Weighted cluster bounds for the extended Hubbard model on a chain with pentagons and five sites per cell at n = 1

Spin-½ electrons move on an infinite one-dimensional lattice with sites A, B, C, D and E in each cell. Each cell's bonds, with the far end's cell offset in brackets, are of four types:
  α: A–C, D–E
  β: B–C, D–B(1)
  γ: C–D
  δ: C–D(1)
Coordination numbers are 1 for A and E, 2 for B, and 4 for C and D.

  H = Σ_bonds [−t T_ij + V q_i q_j] + Σ_sites (U/2) q_i²,

with T_ij = Σ_σ (c†_iσ c_jσ + h.c.) and q_i = n_i − 1. Here t = 1, V = 3 and U = 1. There is n = 1 electron per site, and e is the ground-state energy per site. How well do clusters of 2 to 8 sites bound e from below?

Bounds are rounded outwards (lower ones down, upper ones up), and levels are rounded down unless marked “about”. Unless stated otherwise, gaps and percentages come from the printed numbers.

Single bonds. Sharing each site's terms equally among its bonds writes H as a sum of two-site operators h.
  α, 2 per cell (1 = A, 2 = C): h = −T_12 + 3 q_1 q_2 + 0.5 q_1² + 0.125 q_2². With N = 0 to 4 electrons the lowest levels are 3.625, 0.3125 − 0.0625√265 ≥ −0.7050, −1.1875 − 0.0625√1385 ≥ −3.5135, 0.3125 − 0.0625√265 ≥ −0.7050 and 3.625.
  β, 2 per cell (1 = B, 2 = C): h = −T_12 + 3 q_1 q_2 + 0.25 q_1² + 0.125 q_2². The levels are 3.375, 0.1875 − 0.0625√257 ≥ −0.8145, −1.3125 − 0.0625√1465 ≥ −3.7048, 0.1875 − 0.0625√257 ≥ −0.8145 and 3.375.
  γ, 1 per cell (1 = C, 2 = D): h = −T_12 + 3 q_1 q_2 + 0.125(q_1² + q_2²). The levels are 3.25, −0.875, −1.375 − 0.125√377 ≥ −3.8021, −0.875 and 3.25.
  δ, 1 per cell (1 = C, 2 = D): the same h as γ.
The minima add, so e ≥ [2 × (−3.5135) + 2 × (−3.7048) − 3.8021 − 3.8021]/5 ≥ −4.4082.

Upper bounds come from trial states. Uncorrelated sites, filled at random so as to minimize just the on-site terms, have energy 0. A Hartree–Fock state (local spins up to 0.47, a net spin of 0.10 per site, densities that differ by up to 1.93 on equivalent sites) gives e ≤ −2.2214. Matrix-product states of bond dimension 16, 40 and 100 give e ≤ −2.7294, −2.7297 and −2.7298. A gap is the distance from a lower bound to −2.7298, relative to the energy 2.7298 gained over the uncorrelated sites.

Anderson's clusters. Averaging a ground state over the lattice's symmetries keeps its energy and gives equivalent terms equal means. The equivalent sites are A ~ E and C ~ D. So if a cluster operator h has the same total coefficient, for each type of term, as one cell of H − μ Σ q_i, then 5e = ⟨h⟩, which is at least the lowest level λ of h over all sectors of particle number and Sᶻ. Each bound has its own best μ, and a cluster's means refer to a mixture of the lowest states of h with the right density. Several clusters (I, II, …) may share h, and then their λ add. In equal sharing, each of them counts once for every symmetric copy that it has per cell. The table gives the lower bound on e when each total is shared equally, and when the shares are optimized. Sites are named by position, so B1 is site B of cell 1.
row | sites | shape | bonds | largest sector | equal weights | optimized | gap | seconds
(a) | A0 C0 D0; B0 C0 D1 | path; path | 1α 1γ; 1β 1δ | 9 | −3.5961 | −3.5319 | 29% | 0.1
(b) | A0 B0 C0; C0 D0 D1 | path; path | 1α 1β; 1γ 1δ | 9 | −3.5297 | −3.5001 | 28% | 0.1
(c) | A0 C0 D0 B1; A0 C0 D1 E1 | path; path | 1α 1β 1γ; 2α 1δ | 36 | −3.5750 | −3.5290 | 29% | 0.2
(d) | A0 B0 C0 D0; A0 C0 D1 E1 | star; path | 1α 1β 1γ; 2α 1δ | 36 | −3.4317 | −3.3954 | 24% | 0.1
(e) | A0 C0 D0 B1 D1 | tree | 1α 1β 1γ 1δ | 100 | −3.5137 | −3.4783 | 27% | 0.1
(f) | A0 B0 C0 D0 D1 | star | 1α 1β 1γ 1δ | 100 | −3.3305 | −3.2851 | 20% | 0.1
(g) | A0 C0 D0 B1 C1 D1 | 5-ring, one dangling site | 1α 2β 2γ 1δ | 400 | −2.9979 | −2.9123 | 6.7% | 0.5
(h) | C0 C1 D1 E1 B2 C2 | tree | 1α 2β 1γ 1δ | 400 | −3.3687 | −3.2712 | 20% | 0.4
(i) | A0 C0 D0 B1 C1 D1 E1 | 5-ring, two dangling sites | 2α 2β 2γ 1δ | 1225 | −2.9114 | −2.9038 | 6.4% | 0.7
(j) | C0 A1 C1 D1 E1 B2 C2 | tree | 2α 2β 1γ 1δ | 1225 | −3.3771 | −3.2709 | 20% | 2
(k) | C0 A1 B1 C1 D1 E1 B2 D2 | tree | 2α 2β 1γ 2δ | 4900 | −3.3024 | −3.2833 | 20% | 8
With equal weights (c), (e), (h), (j) and (k) each lose to some smaller cluster. Optimized, (i) with 7 sites beats every equal-weight row.

Number the sites as listed, from 1. Row (a) has bonds α 12, γ 23 in I and β 12, δ 23 in II. Its optimized weights, at μ = 0, round to
  h on I = −2 T_12 − T_23 + q_1² − 1.81 q_2² + 2.1 q_3² + 6 q_1 q_2 + 3 q_2 q_3.
  h on II = −2 T_12 − T_23 + 0.5 q_1² − 1.41 q_2² + 2.12 q_3² + 6 q_1 q_2 + 3 q_2 q_3.
With 0, 1, 2, … electrons the lowest levels are about 10.29, 1.06, −8.790, −8.788, −8.790, 1.06, 10.29 on I; 10.21, 0.94, −8.869, −8.869, −8.869, 0.94, 10.21 on II. The proved minima give e ≥ [−8.7899 − 8.8694]/5 ≥ −3.5319.

Row (f) has bonds α 13, β 23, γ 34, δ 35. Its optimized weights, at μ = 0, round to
  h = −2 T_13 − 2 T_23 − T_34 − T_35 + q_1² + 0.5 q_2² − 4.72 q_3² + 2.86 q_4² + 2.86 q_5² + 6 q_1 q_3 + 6 q_2 q_3 + 3 q_3 q_4 + 3 q_3 q_5.
The levels are about 20.50, 5.96, −16.425, −16.425, −16.36, −12.69, −16.36, −16.425, −16.425, 5.96, 20.50. The proved minimum gives e ≥ −16.4255/5 = −3.2851.

Row (g) has bonds α 12, β 34 45, γ 23 56, δ 26. Its optimized weights, at μ = 0.04, round to
  h = −2 T_12 − T_34 − T_45 − 0.88 T_23 − 0.12 T_56 − T_26 + q_1² + 0.5 q_4² − 2.17 q_2² + 0.85 q_3² + 0.89 q_5² + 1.43 q_6² + 6 q_1 q_2 + 2.98 q_3 q_4 + 3.02 q_4 q_5 + 1.57 q_2 q_3 + 1.43 q_5 q_6 + 3 q_2 q_6 − 0.08 q_1 − 0.04 q_4 − 0.07 q_2 − 0.04 q_3 + 0.01 q_5 + 0.02 q_6.
The levels are about 20.70, 10.53, −1.65, −8.87, −14.565, −14.562, −14.569, −14.551, −14.548, −8.93, −1.77, 10.27, 20.30. The proved minimum gives e ≥ −14.5686/5 ≥ −2.9138. A separate certificate, not shown, has less rounded coefficients, and its own minimum over all particle numbers gives −2.9123.

Row (i) has bonds α 12 67, β 34 45, γ 23 56, δ 26. In its certificate, at μ = 0, h is the sum over rows of the coefficient times the average of the operators.
operators | equal share | mean at equal shares (uncertified) | optimized coefficient, rounded
q_i² on C and D, total 1:
  q_2², q_6² | 1/2 | 0.86 | −0.83
  q_3², q_5² | 1/2 | 0.92 | 1.83
The terms that leave no choice add −2(T_12 + T_67)/2 − 2(T_34 + T_45)/2 − (T_23 + T_56)/2 − T_26 + (q_1² + q_7²)/2 + 0.5 q_4² + 6(q_1 q_2 + q_6 q_7)/2 + 6(q_3 q_4 + q_4 q_5)/2 + 3(q_2 q_3 + q_5 q_6)/2 + 3 q_2 q_6.
The levels are about 20.50, 12.08, 4.13, −2.94, −8.62, −12.12, −14.518, −14.24, −14.520, −12.13, −8.64, −2.96, 4.21, 12.13, 20.50. The proved minimum gives e ≥ −14.5199/5 ≥ −2.9040. A separate certificate with less rounded coefficients gives −2.9038. Equal weights let ⟨q_3²⟩ exceed ⟨q_2²⟩ by 0.06, and the optimum brings both to about 0.89.

Reweighting (i) gains 0.0076, or 4.2% of its gap at equal weights. By the unrounded bounds of separate runs, reweighting only q_i² gives over 99% of that gain and only q_i gives under 1%.

The gap 0.1740 of (i) splits among the terms of H by the difference of their uncertified means:
term | coefficient per site | mean in the bound | in the best trial state | part of the gap
T_ij on α bonds | −0.4 | 0.90131 | 0.55920 | 0.1368
T_ij on β bonds | −0.4 | 0.85600 | 0.37736 | 0.1915
T_ij on γ bonds | −0.2 | 0.14326 | 0.12215 | 0.0042
T_ij on δ bonds | −0.2 | 0.37409 | 0.26241 | 0.0223
q_i² on A and E | 0.2 | 0.91002 | 0.95598 | 0.0092
q_i² on B | 0.1 | 0.82261 | 0.96064 | 0.0138
q_i² on C and D | 0.2 | 0.89431 | 0.92788 | 0.0067
q_i q_j on α bonds | 1.2 | −0.88856 | −0.92489 | −0.0436
q_i q_j on β bonds | 1.2 | −0.79007 | −0.90348 | −0.1361
q_i q_j on γ bonds | 0.6 | −0.11296 | −0.07176 | 0.0247
q_i q_j on δ bonds | 0.6 | −0.76394 | −0.85666 | −0.0556
These approximate parts add up to 0.1739.

Result: −2.9038 ≤ e ≤ −2.7298, a gap of 6.4%. The lower bound comes from the separate certificate for row (i). The best mean-field energy found, −2.2214, is too high by 0.5084 to 0.6824.